The monomer–dimer gas on a three-dimensional net with coordination 4 and 6

The infinite net has sites A, B, C and D in each cell (r₁,r₂,r₃). The bonds are A–B(−1,0,0), A–C, A–C(0,−1,0), A–C(0,0,−1), B–C, B–D, B–D(0,1,0), B–D(0,0,−1), B–D(0,1,−1) and their translates, where a bare letter means cell 0. Dimers cover bonds, no two sharing a site, with activity z = 1/2. Bound the pressure p = lim (ln Z)/N per site.

Bounds are rounded outwards (lower ones down, upper ones up). Gaps and percentages come from the printed numbers.

By Heilmann–Lieb the matching polynomial's roots are real, with squares x ≤ 4(6 − 1) = 20. So p is the mean of g(x) = ½ ln(1 + (1/2)x), whose derivatives alternate in sign. By Godsil, ⟨xᵏ⟩ counts closed walks of length 2k on the tree of self-avoiding paths.

From A or C, the paths of 1, 2, … steps number 4, 14, 48, 180, 634, and the closed walks of 2, 4, … steps 4, 4² + 5 + 3×3 = 30, 4³ + 2×4×14 + 5² + 3×3² + 48 = 276, then 2832 and 31162.
From B, the paths of 1, 2, … steps number 6, 18, 78, 238, 922, and the closed walks of 2, 4, … steps 6, 6² + 6×3 = 54, 6³ + 2×6×18 + 6×3² + 78 = 564, then 6370 and 75496.
From D, the paths of 1, 2, … steps number 4, 20, 60, 244, 764, and the closed walks of 2, 4, … steps 4, 4² + 4×5 = 36, 4³ + 2×4×20 + 4×5² + 60 = 384, then 4420 and 53168.
With two rings of 4 bonds per cell, the mean first departs from that on the tree of all non-reversing paths at k = 4: 8235/2 − 8×2/4 = 8227/2.

For k = 0, 1, …, the moments mₖ = ⟨xᵏ⟩ begin 1, 9/2, 75/2, 375, 8227/2, 47747, 575706, 7132812. The means of (20 − x)xᵏ begin 31/2, 105/2, 375, 6773/2, 34523, 379234.

A Gauss, Radau or Lobatto rule replaces the spectrum by a few weighted nodes with the same moments up to order K, fixing none, one or both ends of x's range as nodes. The others are the roots of a polynomial that is orthogonal under the weight which vanishes at those ends. The rule integrates a Hermite interpolant of g, whose remainder has one sign, so rules with a node at 0 give lower bounds and the others upper bounds.
K = 1: Lobatto gives (31/40) g(0) + (9/40) g(20), so p ≥ 0.269.
   Gauss gives g(9/2), so p ≤ 0.590.
K = 2: Radau gives (23/50) g(0) + (27/50) g(25/3), so p ≥ 0.443.
   Radau gives (961/1030) g(105/31) + (69/1030) g(20) ≈ 0.4622 + 0.0803, so p ≤ 0.543.
K = 3: Lobatto gives (163/400) g(0) + (343/600) g(50/7) + (1/48) g(20) ≈ 0 + 0.434 + 0.025, so p ≥ 0.459.
   Gauss, from the roots of 23x² − 275x + 375, gives 0.6677 g(1.570) + 0.3323 g(10.39) ≈ 0.1934 + 0.3030, so p ≤ 0.497.
K = 4: Radau, from the roots of 375x² − 5931x + 18175, gives 0.30525 g(0) + 0.47988 g(4.157) + 0.21487 g(11.66) ≈ 0 + 0.270 + 0.206, so p ≥ 0.476.
   Radau, from the roots of 12225x² − 131213x + 148665, gives 0.6151 g(1.287) + 0.3780 g(9.446) + 0.006894 g(20) ≈ 0.153 + 0.330 + 0.008, so p ≤ 0.491.
K = 5: Lobatto, from the roots of 13515x² − 197280x + 537361, gives 0.2829 g(0) + 0.4611 g(3.623) + 0.25379 g(10.974) + 0.002209 g(20) ≈ 0 + 0.2383 + 0.2373 + 0.0026, so p ≥ 0.4782.
   Gauss, from the roots of 33288x³ − 645561x² + 3037117x − 1941489, gives 0.48374 g(0.75600) + 0.3668 g(6.206) + 0.1495 g(12.43) ≈ 0.0776 + 0.2589 + 0.1477, so p ≤ 0.4842.
K = 6: Radau, from the roots of 176499x³ − 4071903x² + 26368272x − 41750047, gives 0.2300 g(0) + 0.3788 g(2.348) + 0.2816 g(7.789) + 0.10957 g(12.933) ≈ 0 + 0.1471 + 0.2236 + 0.1101, so p ≥ 0.4808.
   Radau, from the roots of 6080041x³ − 110858777x² + 479030448x − 268846193, gives 0.45554 g(0.65774) + 0.3655 g(5.626) + 0.178246 g(11.9496) + 0.0007056 g(20) ≈ 0.06476 + 0.24460 + 0.17310 + 0.00085, so p ≤ 0.4834.

Gaps are relative to the last row's midpoint, p ≈ 0.482, and some odd K are skipped.
K | p ≥ | p ≤ | gap/p
6 | 0.4808 | 0.4834 | 0.54%
7 | 0.4811 | 0.4823 | 0.25%
8 | 0.48161 | 0.48207 | 0.095%
10 | 0.481754 | 0.481841 | 0.018%
12 | 0.481781 | 0.481799 | 0.0037%
13 | 0.4817834 | 0.4817911 | 0.0016%
These rules and 13 exact moments took 3 s. The Mayer series begins 9/8 − 75/32 + 125/16 − 8227/256 ≈ −25.54, with growing terms. At K = 8, knowing only x ≤ 40 gives p ≤ 0.48214, and having no ceiling p ≤ 0.48221, which multiply the gap by 1.2 and 1.3.

The covered share of the sites is ρ = ⟨zx/(1 + zx)⟩. Its derivatives in x alternate too, and the rules without the top node are Padé approximants. These are the first few.
ρ ≤ 9z/(2 + 9z) ≤ 0.6924
ρ ≥ 27z/(6 + 50z) ≥ 0.4354
ρ ≤ (207z + 750z²)/(46 + 550z + 750z²) ≤ 0.5723
ρ ≥ (3375z + 25254z²)/(750 + 11862z + 36350z²) ≥ 0.5074
ρ ≤ (299592z + 3313449z² + 3882978z³)/(66576 + 1291122z + 6074234z² + 3882978z³) ≤ 0.5389
K = 13 gives 0.528326 ≤ ρ ≤ 0.528401. The Bethe approximation, which ignores rings, gives p ≈ 0.48164, and that lies 0.030% of p below the lower bound.